Dicke model of 50 + 5 qubits

Qubits with Pauli matrices X, Y, Z form groups of N = 50 and 5, and Σₛ sums over group s. They couple to an untruncated mode through q = a + a† and yₛ = ΣₛXᵢ/√Nₛ. In units of a's quantum,
H = a†a + 0.75Σ₁Zᵢ + Σ₂Zᵢ + 0.4qy₁ + 0.25qy₂.
Enclose the ground energy E over all spin sectors, and ⟨q²⟩.

Bounds and percentage ranges are rounded outwards (lower ends down, upper ends up), and product states' energies are rounded up. Gaps and percentage errors come from the printed numbers.

With |A|² = A†A, a†a = |a − a†|²/4 + q²/4 − 1/2, so the commuting coordinates x = (q, y₁, y₂) have the potential xᵀKx/4, with K = [1, 0.8, 0.5; 0.8, 0, 0; 0.5, 0, 0]. The qubits' splittings are Δ = 1.5, 2. If each group were an oscillator (Holstein–Primakoff), the squared frequencies would be the eigenvalues of diag(1, 1.5, 2)(K + diag(0, 1.5, 2)), so z³ − 7.25z² + 13.79z − 4.035 = 0 and z ≈ 0.356, 2.71, 4.19. The unrounded roots estimate E as (Σ√z − 4.5)/2 − 42.5 ≈ −42.605897. A product state with ⟨X⟩ = 0, 0, and each mode in its best Gaussian state, gives E ≤ −42.50000. Ritz's method on 2976 permutation-symmetric states about it gives E ≤ −42.60528, a gain of C ≈ 0.105.

From below, subtract |A|²/4 for one operator A on each mode and each qubit, as if the ground state were a Gaussian in x.
For a: A = (a − a†) + 0.868q + 0.35y₁ + 0.179y₂. Its commutator leaves (0.868 − 1)/2 = −0.066.
For a qubit of group 1: A = −icY + 1.227(X − y₁/√50) + (0.427q + 1.175y₁ − 0.022y₂)/√50. Its own X has the weight 1.227 + (1.175 − 1.227)/50 = 1.22596, so c = 1.5/1.22596 ≈ 1.223531 makes the commutator supply 0.75Z. In the sum over the group, Σ(X − y/√N)² = N − y² and its cross terms cancel, so the group costs 50(c² + 1.227²)/4 ≤ 37.53197.
For a qubit of group 2: A = −icY + 1.421(X − y₂/√5) + (0.251q − 0.025y₁ + 1.408y₂)/√5. Its own X has the weight 1.421 + (1.408 − 1.421)/5 = 1.4184, so c = 2/1.4184 ≈ 1.41004, and the cost is 5(c² + 1.421²)/4 ≤ 5.00932.
Let W's rows be the linear forms in x that end each A. What is left of K is
K + diag(0, 1.227², 1.421²) − WᵀW = [0.001246, 0.00075, 0.000614; 0.00075, 0.001779, −0.0016; 0.000614, −0.0016, 0.004252].
That is positive semidefinite, with the nonzero pivots 0.0012, 0.0013, 0.0010, so E ≥ −0.066 − 37.53197 − 5.00932 = −42.60729.

With more digits, and with parts of W left out:
restriction | lower bound | gap/C | time
no x in the mode's A (adiabatic) | −43.001 | 3.8 | 10 ms
W diagonal | −43.413 | 7.7 | 9 ms
no q in the qubits' A | −42.765 | 1.5 | 10 ms
no y in the mode's A | −42.665 | 0.57 | 10 ms
no restriction | −42.60555 | 0.0026 | 10 ms
The oscillator estimate is too low by 0.33% to 0.59% of C.

Re-optimized squares give H + 0.01q² ≥ −42.59169 and H − 0.01q² ≥ −42.62002. Subtracting E ≤ −42.60528 and dividing shows 1.359 ≤ ⟨q²⟩ ≤ 1.474 in the ground state, where a's vacuum has 1.

With one thing changed, and C taken afresh in each row:
change | product state's ⟨X⟩ | its energy | oscillator estimate | E | gap/C
mode–qubit couplings × 0.25 | 0, 0 | −42.5000000 | −42.5053595 | [−42.5053598, −42.5053586] | 2.2e-4
× 0.5 | 0, 0 | −42.5000000 | −42.5221823 | [−42.5221723, −42.5221655] | 3.1e-4
× 0.75 | 0, 0 | −42.500000 | −42.553217 | [−42.553149, −42.553104] | 8.5e-4
× 1.5 | 0.553, 0.702 | −43.418 | unstable | [−43.743, −43.567] | 1.2
× 2 | 0.875, 0.937 | −55.869 | unstable | [−56.115, −55.913] | 4.6
each N × 4 | 0, 0 | −170.000000 | −170.105897 | [−170.105809, −170.105741] | 6.4e-4
each N × 20 | 0, 0 | −850.000000 | −850.105897 | [−850.105882, −850.105865] | 1.6e-4